Three-index inequalities that P, Q and G leave violated

Example 1: the molecule F₂H₃NSi (SMILES N[SiH](F)F), in STO-3G

The molecule F₂H₃NSi (SMILES N[SiH](F)F, with its heavy atoms numbered from the left). Its nuclei are fixed at these points, in Å:
N 1.546 0.214 0
Si −0.056 −0.363 0
F3 −0.772 0.281 −1.271
F4 −0.772 0.281 1.271
H5 2.11 0.155 −0.83
H6 2.11 0.155 0.83
H7 −0.363 −1.774 0
We keep 26 electrons in 19 localized RHF/STO-3G orbitals, and freeze 16 core electrons. Filled in Hartree–Fock: 1 = p(N), 2 = σ(N–Si), 3 = σ(N–H5), 4 = σ(N–H6), 5 = σ(Si–F3), 6 = σ(Si–F4), 7 = σ(Si–H7), 8 = sp(F3), 9 = p(F3), 10 = p′(F3), 11 = sp(F4), 12 = p(F4), 13 = p′(F4). Empty: 14 = σ*(N–Si), 15 = σ*(N–H5), 16 = σ*(N–H6), 17 = σ*(Si–F3), 18 = σ*(Si–F4), 19 = σ*(Si–H7).

H is the Hamiltonian in these orbitals, defined by its integrals rounded to doubles, and E₀ is its lowest singlet energy, in this finite basis and not the continuum. Energies are in millihartree, measured from the Hartree–Fock energy, rounded to −537.21666 hartree. Hartree–Fock means the solution that our iterations reach, which need not be the lowest. Bounds are proved, rounding errors included, and other numbers are only computed. The bounds are rounded outwards, and the windows between them come from the printed numbers. A solve can stop short of its optimum, usually by under 0.1 millihartree, so two solves of the same program can differ slightly.

A lower bound L comes from a semidefinite program that writes H − L as a sum of squares, plus terms that vanish at this electron number and spin. The P, Q and G conditions supply the squares O†O in which O is a sum of terms a_p a_q (P), of terms a†_p a†_q (Q), or of terms a†_p a_q and a constant (G). The T2′ condition supplies (C + u)†(C + u) + (C + v)(C + v)†, whose three-body parts cancel. Here C is a sum of cubic terms a†_p a_q a_r, and u and v are sums of single annihilators. The T1 condition supplies C†C + CC† with C a sum of terms a_p a_q a_r. For a singlet, T1 and T2′ each split by the spin of C, into a doublet and a quartet part. The quartet part of T2′ has no u or v, so it is plain T2. The dual program minimizes the energy over one- and two-electron density matrices that give the vanishing terms a zero mean and no allowed square a negative one. No real state need have these relaxed density matrices. A square's mean is a quadratic form in its coefficients, so each condition says that this form's matrix has no negative eigenvalue. To write it, we normal-order the terms with respect to Hartree–Fock, and count distinct products of spin-orbital operators as orthonormal.

An upper bound comes from a trial state, for which we try two or more choices of orbitals and starting point, suggested by a rough solve with the whole T2′ doublet, and keep the most promising. Apart from the bound, we compute the state's second-order perturbation correction, from a random sample of its terms if there are too many to sum.

A selected-CI trial state of about 500,000 determinants in localized orbitals gives E₀ ≤ −135.3, and second-order perturbation theory would lower its energy by 0.21. P, Q and G give E₀ ≥ −173.8, so the window between the bounds is 38.5 wide.

We show by hand that no state has the relaxed density matrices of P, Q and G. Any C that is cubic in creators and annihilators has {C†, C} = C†C + CC† ≥ 0, and this anticommutator is at most a two-electron operator. To find short C that violate it, we take the terms that weigh most in the lowest eigenvectors of the T1 and T2 matrices, up to 900 for each spin and symmetry, and run a beam search over sums of up to four of them. Here are a few, picked for both violation and variety, with their coefficients rounded to integers. Spin orbitals are written as an orbital's number and a spin, n is a†a, and means are in thousandths. Everything is real, so ⟨{B†, A}⟩ = ⟨{A†, B}⟩.

Inequality 1 is of type T1, on 7 = σ(Si–H7), 14 = σ*(N–Si) and 19 = σ*(Si–H7).
Let C = a19↑ a14↑ a7↑.
{C†, C} = 1 − n7↑ − n14↑ − n19↑ + n7↑ n14↑ + n7↑ n19↑ + n14↑ n19↑
operator | trial state | relaxed
n7↑ | 988.75 | 984.86
n14↑ | 13.37 | 20.51
n19↑ | 15.98 | 21.04
n7↑ n14↑ | 12.91 | 15.80
n7↑ n19↑ | 5.85 | 6.19
n14↑ n19↑ | 0.56 | 3.96
At the relaxed density matrices:
⟨{C†, C}⟩ = 1000 − 984.86 − 20.51 − 21.04 + 15.80 + 6.19 + 3.96 = −0.46
That is negative, where the trial state gives 1.22. Imposing T1 on this triple of orbitals, with every choice of spins, raises the lower bound by less than 0.01.

Inequality 2 is of type T1, on 7 = σ(Si–H7), 14 = σ*(N–Si) and 19 = σ*(Si–H7).
Let C = a19↑ a14↑ a7↓.
{C†, C} = 1 − n14↑ − n19↑ − n7↓ + n14↑ n19↑ + n7↓ n14↑ + n7↓ n19↑
operator | trial state | relaxed
n14↑ | 13.37 | 20.51
n19↑ | 15.98 | 21.04
n7↓ | 988.75 | 984.86
n14↑ n19↑ | 0.56 | 3.96
n7↓ n14↑ | 13.00 | 15.92
n7↓ n19↑ | 5.95 | 6.27
At the relaxed density matrices:
⟨{C†, C}⟩ = 1000 − 20.51 − 21.04 − 984.86 + 3.96 + 15.92 + 6.27 = −0.26
That is negative, where the trial state gives 1.41. Imposing T1 on this triple of orbitals, with every choice of spins, raises the lower bound by less than 0.01.

Inequality 3 is of type T2, on 3 = σ(N–H5), 4 = σ(N–H6), 7 = σ(Si–H7) and 19 = σ*(Si–H7).
Let A = a†3↓ a19↑ a7↑ and B = a†4↓ a19↑ a7↑.
{A†, A} = n3↓ + n7↑ n19↑ − n3↓ n7↑ − n3↓ n19↑
{B†, B} = n4↓ + n7↑ n19↑ − n4↓ n7↑ − n4↓ n19↑
{A†, B} = a†4↓ a3↓ − n7↑ a†4↓ a3↓ − n19↑ a†4↓ a3↓
operator | trial state | relaxed
n3↓ | 989.88 | 987.68
n7↑ n19↑ | 5.85 | 6.19
n3↓ n7↑ | 978.78 | 976.12
n3↓ n19↑ | 15.66 | 17.55
a†4↓ a3↓ | 1.51 | 1.55
n7↑ a†4↓ a3↓ | 1.49 | 0.73
n19↑ a†4↓ a3↓ | 0.01 | 0.02
n4↓ | 989.88 | 987.68
n4↓ n7↑ | 978.78 | 976.12
n4↓ n19↑ | 15.66 | 17.55
At the relaxed density matrices:
⟨{A†, A}⟩ = 987.68 + 6.19 − 976.12 − 17.55 = 0.20
⟨{B†, B}⟩ = 987.68 + 6.19 − 976.12 − 17.55 = 0.20
⟨{A†, B}⟩ = 1.55 − 0.73 − 0.02 = 0.80
Take C = A − B. Then ⟨{C†, C}⟩ = 0.20 + 0.20 − 2·0.80 = −1.20.
That is negative, where the trial state gives 2.56. Imposing T2′ on these triples of orbitals, with every choice of spins and any u and v, raises the lower bound by less than 0.01.

Inequality 4 is of type T2, on 3 = σ(N–H5), 4 = σ(N–H6), 7 = σ(Si–H7) and 19 = σ*(Si–H7).
Let A = a†3↓ a7↓ a19↑ and B = a†4↓ a7↓ a19↑.
{A†, A} = n3↓ − n3↓ n19↑ + n7↓ n19↑ − n3↓ n7↓
{B†, B} = n4↓ − n4↓ n19↑ + n7↓ n19↑ − n4↓ n7↓
{A†, B} = a†4↓ a3↓ − n19↑ a†4↓ a3↓ − n7↓ a†4↓ a3↓
operator | trial state | relaxed
n3↓ | 989.88 | 987.68
n3↓ n19↑ | 15.66 | 17.55
n7↓ n19↑ | 5.95 | 6.27
n3↓ n7↓ | 978.76 | 976.17
a†4↓ a3↓ | 1.51 | 1.55
n19↑ a†4↓ a3↓ | 0.01 | 0.02
n7↓ a†4↓ a3↓ | 1.49 | 0.73
n4↓ | 989.88 | 987.68
n4↓ n19↑ | 15.66 | 17.55
n4↓ n7↓ | 978.76 | 976.17
At the relaxed density matrices:
⟨{A†, A}⟩ = 987.68 − 17.55 + 6.27 − 976.17 = 0.23
⟨{B†, B}⟩ = 987.68 − 17.55 + 6.27 − 976.17 = 0.23
⟨{A†, B}⟩ = 1.55 − 0.02 − 0.73 = 0.80
Take C = A − B. Then ⟨{C†, C}⟩ = 0.23 + 0.23 − 2·0.80 = −1.14.
That is negative, where the trial state gives 2.80. Imposing T2′ on these triples of orbitals, with every choice of spins and any u and v, raises the lower bound by less than 0.01.

Inequality 5 is of type T1, on 2 = σ(N–Si), 7 = σ(Si–H7), 14 = σ*(N–Si), 18 = σ*(Si–F4) and 19 = σ*(Si–H7).
Let A = a14↑ a7↑ a19↓, B = a14↑ a2↑ a19↓ and D = a18↑ a7↑ a19↓.
{A†, A} = 1 − n7↑ − n14↑ − n19↓ + n7↑ n14↑ + n7↑ n19↓ + n14↑ n19↓
{B†, B} = 1 − n2↑ − n14↑ − n19↓ + n2↑ n14↑ + n2↑ n19↓ + n14↑ n19↓
{D†, D} = 1 − n7↑ − n18↑ − n19↓ + n7↑ n18↑ + n7↑ n19↓ + n18↑ n19↓
{A†, B} = −a†7↑ a2↑ + n14↑ a†7↑ a2↑ + n19↓ a†7↑ a2↑
{A†, D} = −a†14↑ a18↑ + n7↑ a†14↑ a18↑ + n19↓ a†14↑ a18↑
{B†, D} = a†2↑ a†14↑ a18↑ a7↑
operator | trial state | relaxed
n7↑ | 988.7 | 984.9
n14↑ | 13.4 | 20.5
n19↓ | 16.0 | 21.0
n7↑ n14↑ | 12.9 | 15.8
n7↑ n19↓ | 6.0 | 6.3
n14↑ n19↓ | 1.1 | 5.0
a†7↑ a2↑ | 1.4 | 1.0
n14↑ a†7↑ a2↑ | 0.6 | 1.5
n19↓ a†7↑ a2↑ | 1.1 | 1.5
a†14↑ a18↑ | −1.2 | −0.5
n7↑ a†14↑ a18↑ | −1.3 | −1.8
n19↓ a†14↑ a18↑ | 0.0 | 0.4
n2↑ | 990.7 | 986.4
n2↑ n14↑ | 6.6 | 8.0
n2↑ n19↓ | 15.0 | 15.9
a†2↑ a†14↑ a18↑ a7↑ | 0.1 | 0.4
n18↑ | 14.8 | 19.8
n7↑ n18↑ | 14.2 | 12.5
n18↑ n19↓ | 1.3 | 7.4
At the relaxed density matrices:
⟨{A†, A}⟩ = 1000 − 984.9 − 20.5 − 21.0 + 15.8 + 6.3 + 5.0 = 0.7
⟨{B†, B}⟩ = 1000 − 986.4 − 20.5 − 21.0 + 8.0 + 15.9 + 5.0 = 1.0
⟨{D†, D}⟩ = 1000 − 984.9 − 19.8 − 21.0 + 12.5 + 6.3 + 7.4 = 0.5
⟨{A†, B}⟩ = −1.0 + 1.5 + 1.5 = 2.0
⟨{A†, D}⟩ = 0.5 − 1.8 + 0.4 = −0.9
⟨{B†, D}⟩ = 0.4
Take C = A − B + D. Then ⟨{C†, C}⟩ = 0.7 + 1.0 + 0.5 − 2·2.0 − 2·0.9 − 2·0.4 = −4.4.
That is negative, where the trial state gives 5.5. Imposing T1 on these triples of orbitals, with every choice of spins, raises the lower bound by 0.17.

Inequality 6 is of type T1, on 5 = σ(Si–F3), 7 = σ(Si–H7), 17 = σ*(Si–F3) and 19 = σ*(Si–H7).
Let A = a17↑ a7↑ a19↓, B = a19↑ a7↑ a17↓, D = a17↑ a5↑ a19↓ and F = a7↑ a5↑ a5↓.
{A†, A} = 1 − n7↑ − n17↑ − n19↓ + n7↑ n17↑ + n7↑ n19↓ + n17↑ n19↓
{B†, B} = 1 − n7↑ − n19↑ − n17↓ + n7↑ n19↑ + n7↑ n17↓ + n17↓ n19↑
{D†, D} = 1 − n5↑ − n17↑ − n19↓ + n5↑ n17↑ + n5↑ n19↓ + n17↑ n19↓
{F†, F} = 1 − n5↑ − n7↑ − n5↓ + n5↑ n7↑ + n5↑ n5↓ + n5↓ n7↑
{A†, B} = a†17↑ a†19↓ a17↓ a19↑
{A†, D} = −a†7↑ a5↑ + n17↑ a†7↑ a5↑ + n19↓ a†7↑ a5↑
{A†, F} = −a†17↑ a†19↓ a5↓ a5↑
{B†, D} = 0
{B†, F} = −a†19↑ a†17↓ a5↓ a5↑
{D†, F} = a†17↑ a†19↓ a5↓ a7↑
operator | trial state | relaxed
n7↑ | 988.75 | 984.86
n17↑ | 14.80 | 19.78
n19↓ | 15.98 | 21.04
n7↑ n17↑ | 14.17 | 12.45
n7↑ n19↓ | 5.95 | 6.27
n17↑ n19↓ | 1.30 | 7.39
a†17↑ a†19↓ a17↓ a19↑ | 0.79 | −0.23
a†7↑ a5↑ | 1.86 | 1.78
n17↑ a†7↑ a5↑ | 1.04 | 2.18
n19↓ a†7↑ a5↑ | 1.16 | 1.90
a†17↑ a†19↓ a5↓ a5↑ | −17.73 | −22.50
n19↑ | 15.98 | 21.04
n17↓ | 14.80 | 19.78
n7↑ n19↑ | 5.85 | 6.19
n7↑ n17↓ | 14.31 | 12.26
n17↓ n19↑ | 1.30 | 7.39
a†19↑ a†17↓ a5↓ a5↑ | −17.73 | −22.50
n5↑ | 989.48 | 986.84
n5↑ n17↑ | 6.32 | 8.18
n5↑ n19↓ | 14.93 | 16.33
a†17↑ a†19↓ a5↓ a7↑ | −3.09 | −11.71
n5↓ | 989.48 | 986.84
n5↑ n7↑ | 978.35 | 975.71
n5↑ n5↓ | 985.42 | 981.85
n5↓ n7↑ | 978.58 | 975.91
At the relaxed density matrices:
⟨{A†, A}⟩ = 1000 − 984.86 − 19.78 − 21.04 + 12.45 + 6.27 + 7.39 = 0.43
⟨{B†, B}⟩ = 1000 − 984.86 − 21.04 − 19.78 + 6.19 + 12.26 + 7.39 = 0.16
⟨{D†, D}⟩ = 1000 − 986.84 − 19.78 − 21.04 + 8.18 + 16.33 + 7.39 = 4.24
⟨{F†, F}⟩ = 1000 − 986.84 − 984.86 − 986.84 + 975.71 + 981.85 + 975.91 = 974.93
⟨{A†, B}⟩ = −0.23
⟨{A†, D}⟩ = −1.78 + 2.18 + 1.90 = 2.30
⟨{A†, F}⟩ = 22.50
⟨{B†, F}⟩ = 22.50
⟨{D†, F}⟩ = −11.71
Take C = 20A + 13B − 9D − F. Then ⟨{C†, C}⟩ = 400·0.43 + 169·0.16 + 81·4.24 + 974.93 − 520·0.23 − 360·2.30 − 40·22.50 − 26·22.50 − 18·11.71 = −1125.97.
That is negative, where the trial state gives 1304.90. Imposing T1 on these triples of orbitals, with every choice of spins, raises the lower bound by 0.06.

Now we try longer operators. For each condition below we find the lowest eigenvector of its whole matrix at the relaxed density matrices of P, Q and G. We rank its cubic terms by their squared coefficient times their diagonal element's height above that eigenvalue. We take the highest, with every choice of spins on the same orbitals, and impose the condition on those alone, with any u and v for T2′. The eigenvalues are those of that smaller matrix, in thousandths. A negative eigenvalue is a violation, and any above −0.05 is shown as 0.

T1 doublet:
cubic terms | lowest eigenvalue | fifth | E₀ ≥ | gain
13 | −2.7 | 0 | −173.7 | 0.1
45 | −5.3 | −0.3 | −173.4 | 0.4
152 | −8.0 | −1.7 | −172.5 | 1.3
442 | −9.7 | −5.4 | −169.3 | 4.5
1283 | −10.4 | −7.5 | −162.9 | 10.9
2280 (all) | −10.5 | −8.6 | −158.3 | 15.5

T1 quartet:
cubic terms | lowest eigenvalue | fifth | E₀ ≥ | gain
10 | −2.3 | 0 | −173.7 | 0.1
30 | −3.5 | 0 | −173.6 | 0.2
100 | −4.4 | −0.8 | −173.3 | 0.5
300 | −4.8 | −2.2 | −172.5 | 1.3
969 (all) | −4.9 | −3.2 | −170.8 | 3.0

T2′ doublet:
cubic terms | lowest eigenvalue | fifth | E₀ ≥ | gain
14 | −2.4 | 0 | −173.7 | 0.1
44 | −6.0 | 0 | −172.8 | 1.0
154 | −14.4 | −2.9 | −166.8 | 7.0
456 | −19.8 | −7.6 | −159.8 | 14.0
1464 | −22.8 | −13.7 | −146.8 | 27.0
4142 | −24.0 | −19.8 | −138.5 | 35.3
6859 (all) | −24.2 | −21.2 | −136.6 | 37.2

Example 2: the molecule CH₅NSi (SMILES CN=[SiH2]) with its C–N–Si–H7 dihedral at 20°, in the valence orbitals of 6-31G

The definitions and methods carry over from above, with every symbol now referring to this example.

The molecule CH₅NSi (SMILES CN=[SiH2]), turned about its N–Si bond so that the dihedral C–N–Si–H7 is 20° (from 0°). Its nuclei are fixed at these points, in Å:
C −0.037 −0.138 −1.725
N 0.094 0.415 −0.41
Si −0.006 −0.069 1.116
H4 0.139 0.667 −2.443
H5 0.691 −0.932 −1.918
H6 −1.035 −0.546 −1.909
H7 0.067 −1.348 1.833
H8 −0.224 1.038 2.03
We keep 18 electrons in 17 localized RHF/6-31G valence orbitals, freeze 14 core electrons and leave out everything beyond the span of the intrinsic atomic orbitals (built on a minimal ANO-RCC basis). Filled in Hartree–Fock: 1 = σ(C–N), 2 = σ(C–H4), 3 = σ(C–H5), 4 = σ(C–H6), 5 = sp(N), 6 = σ(N–Si), 7 = π(N–Si), 8 = σ(Si–H7), 9 = σ(Si–H8). Empty: 10 = σ*(C–N), 11 = σ*(C–H4), 12 = σ*(C–H5), 13 = σ*(C–H6), 14 = σ*(N–Si), 15 = π*(N–Si), 16 = σ*(Si–H7), 17 = σ*(Si–H8).

Energies are in millihartree, measured from the Hartree–Fock energy, rounded to −383.97095 hartree.

A selected-CI trial state of about 1 million determinants in localized orbitals gives E₀ ≤ −198.0, and second-order perturbation theory would lower its energy by 0.13. P, Q and G give E₀ ≥ −264.5, so the window between the bounds is 66.5 wide.

Inequality 1 is of type T1, on 8 = σ(Si–H7), 15 = π*(N–Si) and 16 = σ*(Si–H7).
Let C = a16↑ a15↑ a8↑.
{C†, C} = 1 − n8↑ − n15↑ − n16↑ + n8↑ n15↑ + n8↑ n16↑ + n15↑ n16↑
operator | trial state | relaxed
n8↑ | 987.7 | 980.2
n15↑ | 52.8 | 77.0
n16↑ | 18.1 | 23.2
n8↑ n15↑ | 51.2 | 62.1
n8↑ n16↑ | 7.8 | 4.7
n15↑ n16↑ | 1.9 | 10.9
At the relaxed density matrices:
⟨{C†, C}⟩ = 1000 − 980.2 − 77.0 − 23.2 + 62.1 + 4.7 + 10.9 = −2.7
That is negative, where the trial state gives 2.3. Imposing T1 on this triple of orbitals, with every choice of spins, raises the lower bound by 0.08.

Inequality 2 is of type T1, on 5 = sp(N), 7 = π(N–Si), 8 = σ(Si–H7), 15 = π*(N–Si) and 16 = σ*(Si–H7).
Let A = a16↑ a15↑ a8↓ and B = a7↑ a5↑ a8↓.
{A†, A} = 1 − n15↑ − n16↑ − n8↓ + n15↑ n16↑ + n8↓ n15↑ + n8↓ n16↑
{B†, B} = 1 − n5↑ − n7↑ − n8↓ + n5↑ n7↑ + n5↑ n8↓ + n7↑ n8↓
{A†, B} = a†15↑ a†16↑ a7↑ a5↑
operator | trial state | relaxed
n15↑ | 52.78 | 77.04
n16↑ | 18.09 | 23.24
n8↓ | 987.72 | 980.16
n15↑ n16↑ | 1.87 | 10.88
n8↓ n15↑ | 51.66 | 62.81
n8↓ n16↑ | 7.73 | 4.60
a†15↑ a†16↑ a7↑ a5↑ | 24.97 | 32.17
n5↑ | 990.44 | 978.13
n7↑ | 948.81 | 939.14
n5↑ n7↑ | 940.74 | 920.04
n5↑ n8↓ | 978.72 | 967.93
n7↑ n8↓ | 937.70 | 928.73
At the relaxed density matrices:
⟨{A†, A}⟩ = 1000 − 77.04 − 23.24 − 980.16 + 10.88 + 62.81 + 4.60 = −2.15
⟨{B†, B}⟩ = 1000 − 978.13 − 939.14 − 980.16 + 920.04 + 967.93 + 928.73 = 919.27
⟨{A†, B}⟩ = 32.17
Take C = 20A − B. Then ⟨{C†, C}⟩ = −400·2.15 + 919.27 − 40·32.17 = −1227.53.
That is negative, where the trial state gives 999.39. Imposing T1 on these triples of orbitals, with every choice of spins, raises the lower bound by 0.17.

Inequality 3 is of type T2, on 5 = sp(N), 7 = π(N–Si), 8 = σ(Si–H7), 15 = π*(N–Si) and 16 = σ*(Si–H7).
Let A = a†7↓ a16↑ a8↑ and B = a†15↓ a8↑ a5↑.
{A†, A} = n7↓ + n8↑ n16↑ − n7↓ n8↑ − n7↓ n16↑
{B†, B} = n15↓ + n5↑ n8↑ − n5↑ n15↓ − n8↑ n15↓
{A†, B} = a†16↑ a†15↓ a7↓ a5↑
operator | trial state | relaxed
n7↓ | 948.81 | 939.14
n8↑ n16↑ | 7.83 | 4.73
n7↓ n8↑ | 937.70 | 928.73
n7↓ n16↑ | 15.29 | 15.01
a†16↑ a†15↓ a7↓ a5↑ | −34.58 | −55.70
n15↓ | 52.78 | 77.04
n5↑ n8↑ | 978.27 | 967.49
n5↑ n15↓ | 49.74 | 64.78
n8↑ n15↓ | 51.66 | 62.81
At the relaxed density matrices:
⟨{A†, A}⟩ = 939.14 + 4.73 − 928.73 − 15.01 = 0.13
⟨{B†, B}⟩ = 77.04 + 967.49 − 64.78 − 62.81 = 916.94
⟨{A†, B}⟩ = −55.70
Take C = 15A + B. Then ⟨{C†, C}⟩ = 225·0.13 + 916.94 − 30·55.70 = −724.81.
That is negative, where the trial state gives 713.50. Imposing T2′ on these triples of orbitals, with every choice of spins and any u and v, raises the lower bound by 0.13.

Inequality 4 is of type T2, on 8 = σ(Si–H7), 9 = σ(Si–H8), 14 = σ*(N–Si) and 16 = σ*(Si–H7).
Let A = a†9↑ a16↑ a8↑, B = a†9↑ a14↑ a8↑ and D = a†8↓ a9↓ a16↑.
{A†, A} = n9↑ − n8↑ n9↑ + n8↑ n16↑ − n9↑ n16↑
{B†, B} = n9↑ − n8↑ n9↑ + n8↑ n14↑ − n9↑ n14↑
{D†, D} = n8↓ − n8↓ n16↑ + n9↓ n16↑ − n8↓ n9↓
{A†, B} = n8↑ a†16↑ a14↑ − n9↑ a†16↑ a14↑
{A†, D} = −a†8↑ a†8↓ a9↓ a9↑
{B†, D} = 0
operator | trial state | relaxed
n9↑ | 987.60 | 981.53
n8↑ n9↑ | 975.52 | 971.07
n8↑ n16↑ | 7.83 | 4.73
n9↑ n16↑ | 17.02 | 15.55
n8↑ a†16↑ a14↑ | −5.47 | −4.44
n9↑ a†16↑ a14↑ | −6.71 | −7.97
a†8↑ a†8↓ a9↓ a9↑ | 2.26 | 4.05
n8↑ n14↑ | 13.50 | 12.20
n9↑ n14↑ | 13.56 | 12.54
n8↓ | 987.72 | 980.16
n8↓ n16↑ | 7.73 | 4.60
n9↓ n16↑ | 17.16 | 15.17
n8↓ n9↓ | 975.52 | 971.07
At the relaxed density matrices:
⟨{A†, A}⟩ = 981.53 − 971.07 + 4.73 − 15.55 = −0.36
⟨{B†, B}⟩ = 981.53 − 971.07 + 12.20 − 12.54 = 10.12
⟨{D†, D}⟩ = 980.16 − 4.60 + 15.17 − 971.07 = 19.66
⟨{A†, B}⟩ = −4.44 + 7.97 = 3.53
⟨{A†, D}⟩ = −4.05
Take C = 4A − B + D. Then ⟨{C†, C}⟩ = −16·0.36 + 10.12 + 19.66 − 8·3.53 − 8·4.05 = −36.62.
That is negative, where the trial state gives 51.89. Imposing T2′ on these triples of orbitals, with every choice of spins and any u and v, raises the lower bound by 0.11.

Inequality 5 is of type T2, on 2 = σ(C–H4), 3 = σ(C–H5), 4 = σ(C–H6), 11 = σ*(C–H4) and 15 = π*(N–Si).
Let A = a†15↓ a11↑ a2↑, B = a†15↓ a11↑ a3↑ and D = a†15↓ a11↑ a4↑.
{A†, A} = n15↓ + n2↑ n11↑ − n2↑ n15↓ − n11↑ n15↓
{B†, B} = n15↓ + n3↑ n11↑ − n3↑ n15↓ − n11↑ n15↓
{D†, D} = n15↓ + n4↑ n11↑ − n4↑ n15↓ − n11↑ n15↓
{A†, B} = n11↑ a†2↑ a3↑ − n15↓ a†2↑ a3↑
{A†, D} = n11↑ a†2↑ a4↑ − n15↓ a†2↑ a4↑
{B†, D} = n11↑ a†3↑ a4↑ − n15↓ a†3↑ a4↑
operator | trial state | relaxed
n15↓ | 52.8 | 77.0
n2↑ n11↑ | 1.4 | 0.7
n2↑ n15↓ | 52.0 | 72.6
n11↑ n15↓ | 0.7 | 7.4
n11↑ a†2↑ a3↑ | 0.7 | 0.7
n15↓ a†2↑ a3↑ | 0.0 | −1.5
n11↑ a†2↑ a4↑ | 0.7 | 0.7
n15↓ a†2↑ a4↑ | 0.1 | −1.0
n3↑ n11↑ | 11.1 | 9.3
n3↑ n15↓ | 51.9 | 71.7
n11↑ a†3↑ a4↑ | −0.1 | −1.2
n15↓ a†3↑ a4↑ | 0.4 | 0.1
n4↑ n11↑ | 11.0 | 9.2
n4↑ n15↓ | 51.7 | 71.0
At the relaxed density matrices:
⟨{A†, A}⟩ = 77.0 + 0.7 − 72.6 − 7.4 = −2.3
⟨{B†, B}⟩ = 77.0 + 9.3 − 71.7 − 7.4 = 7.2
⟨{D†, D}⟩ = 77.0 + 9.2 − 71.0 − 7.4 = 7.8
⟨{A†, B}⟩ = 0.7 + 1.5 = 2.2
⟨{A†, D}⟩ = 0.7 + 1.0 = 1.7
⟨{B†, D}⟩ = −1.2 − 0.1 = −1.3
Take C = 3A − B − D. Then ⟨{C†, C}⟩ = −9·2.3 + 7.2 + 7.8 − 6·2.2 − 6·1.7 − 2·1.3 = −31.7.
That is negative, where the trial state gives 27.4. Imposing T2′ on these triples of orbitals, with every choice of spins and any u and v, raises the lower bound by 0.04.

Inequality 6 is of type T1, on 5 = sp(N), 6 = σ(N–Si), 7 = π(N–Si), 8 = σ(Si–H7), 15 = π*(N–Si), 16 = σ*(Si–H7) and 17 = σ*(Si–H8).
Let A = a15↑ a8↑ a16↓, B = a17↑ a7↑ a16↓, D = a8↑ a7↑ a5↓ and F = a8↑ a7↑ a6↓.
{A†, A} = 1 − n8↑ − n15↑ − n16↓ + n8↑ n15↑ + n8↑ n16↓ + n15↑ n16↓
{B†, B} = 1 − n7↑ − n17↑ − n16↓ + n7↑ n17↑ + n7↑ n16↓ + n16↓ n17↑
{D†, D} = 1 − n7↑ − n8↑ − n5↓ + n7↑ n8↑ + n5↓ n7↑ + n5↓ n8↑
{F†, F} = 1 − n7↑ − n8↑ − n6↓ + n7↑ n8↑ + n6↓ n7↑ + n6↓ n8↑
{A†, B} = a†8↑ a†15↑ a17↑ a7↑
{A†, D} = −a†15↑ a†16↓ a5↓ a7↑
{A†, F} = −a†15↑ a†16↓ a6↓ a7↑
{B†, D} = a†17↑ a†16↓ a5↓ a8↑
{B†, F} = a†17↑ a†16↓ a6↓ a8↑
{D†, F} = −a†5↓ a6↓ + n7↑ a†5↓ a6↓ + n8↑ a†5↓ a6↓
operator | trial state | relaxed
n8↑ | 987.72 | 980.16
n15↑ | 52.78 | 77.04
n16↓ | 18.09 | 23.24
n8↑ n15↑ | 51.17 | 62.13
n8↑ n16↓ | 7.73 | 4.60
n15↑ n16↓ | 3.33 | 14.11
a†8↑ a†15↑ a17↑ a7↑ | 0.99 | 3.86
a†15↑ a†16↓ a5↓ a7↑ | −34.58 | −55.70
a†15↑ a†16↓ a6↓ a7↑ | 19.33 | 24.02
n7↑ | 948.81 | 939.14
n17↑ | 13.56 | 18.61
n7↑ n17↑ | 12.04 | 11.92
n7↑ n16↓ | 15.29 | 15.01
n16↓ n17↑ | 1.04 | 7.77
a†17↑ a†16↓ a5↓ a8↑ | −5.59 | −13.22
a†17↑ a†16↓ a6↓ a8↑ | 4.57 | 19.21
n5↓ | 990.44 | 978.13
n7↑ n8↑ | 937.42 | 928.16
n5↓ n7↑ | 941.87 | 925.14
n5↓ n8↑ | 978.72 | 967.93
a†5↓ a6↓ | 4.24 | 6.27
n7↑ a†5↓ a6↓ | 2.69 | 4.21
n8↑ a†5↓ a6↓ | 3.99 | 2.99
n6↓ | 986.70 | 982.33
n6↓ n7↑ | 940.67 | 929.81
n6↓ n8↑ | 974.74 | 968.32
At the relaxed density matrices:
⟨{A†, A}⟩ = 1000 − 980.16 − 77.04 − 23.24 + 62.13 + 4.60 + 14.11 = 0.40
⟨{B†, B}⟩ = 1000 − 939.14 − 18.61 − 23.24 + 11.92 + 15.01 + 7.77 = 53.71
⟨{D†, D}⟩ = 1000 − 939.14 − 980.16 − 978.13 + 928.16 + 925.14 + 967.93 = 923.80
⟨{F†, F}⟩ = 1000 − 939.14 − 980.16 − 982.33 + 928.16 + 929.81 + 968.32 = 924.66
⟨{A†, B}⟩ = 3.86
⟨{A†, D}⟩ = 55.70
⟨{A†, F}⟩ = −24.02
⟨{B†, D}⟩ = −13.22
⟨{B†, F}⟩ = 19.21
⟨{D†, F}⟩ = −6.27 + 4.21 + 2.99 = 0.93
Take C = 20A − 2B − D + F. Then ⟨{C†, C}⟩ = 400·0.40 + 4·53.71 + 923.80 + 924.66 − 80·3.86 − 40·55.70 − 40·24.02 − 4·13.22 − 4·19.21 − 2·0.93 = −1405.88.
That is negative, where the trial state gives 1227.16. Imposing T1 on these triples of orbitals, with every choice of spins, raises the lower bound by 0.25.

Now we try longer operators.

T1 quartet:
cubic terms | lowest eigenvalue | fifth | E₀ ≥ | gain
10 | −5.7 | 0 | −263.8 | 0.7
30 | −7.0 | 0 | −263.4 | 1.1
100 | −7.6 | −1.4 | −263.0 | 1.5
300 | −7.9 | −3.3 | −261.4 | 3.1
680 (all) | −8.0 | −5.4 | −252.9 | 11.6

T2′ doublet:
cubic terms | lowest eigenvalue | fifth | E₀ ≥ | gain
15 | −5.9 | 0 | −263.5 | 1.0
49 | −18.2 | −0.9 | −261.6 | 2.9
163 | −25.4 | −7.2 | −254.9 | 9.6
460 | −30.7 | −14.3 | −243.1 | 21.4
1499 | −35.0 | −23.1 | −221.5 | 43.0
4913 (all) | −36.9 | −32.8 | −200.0 | 64.5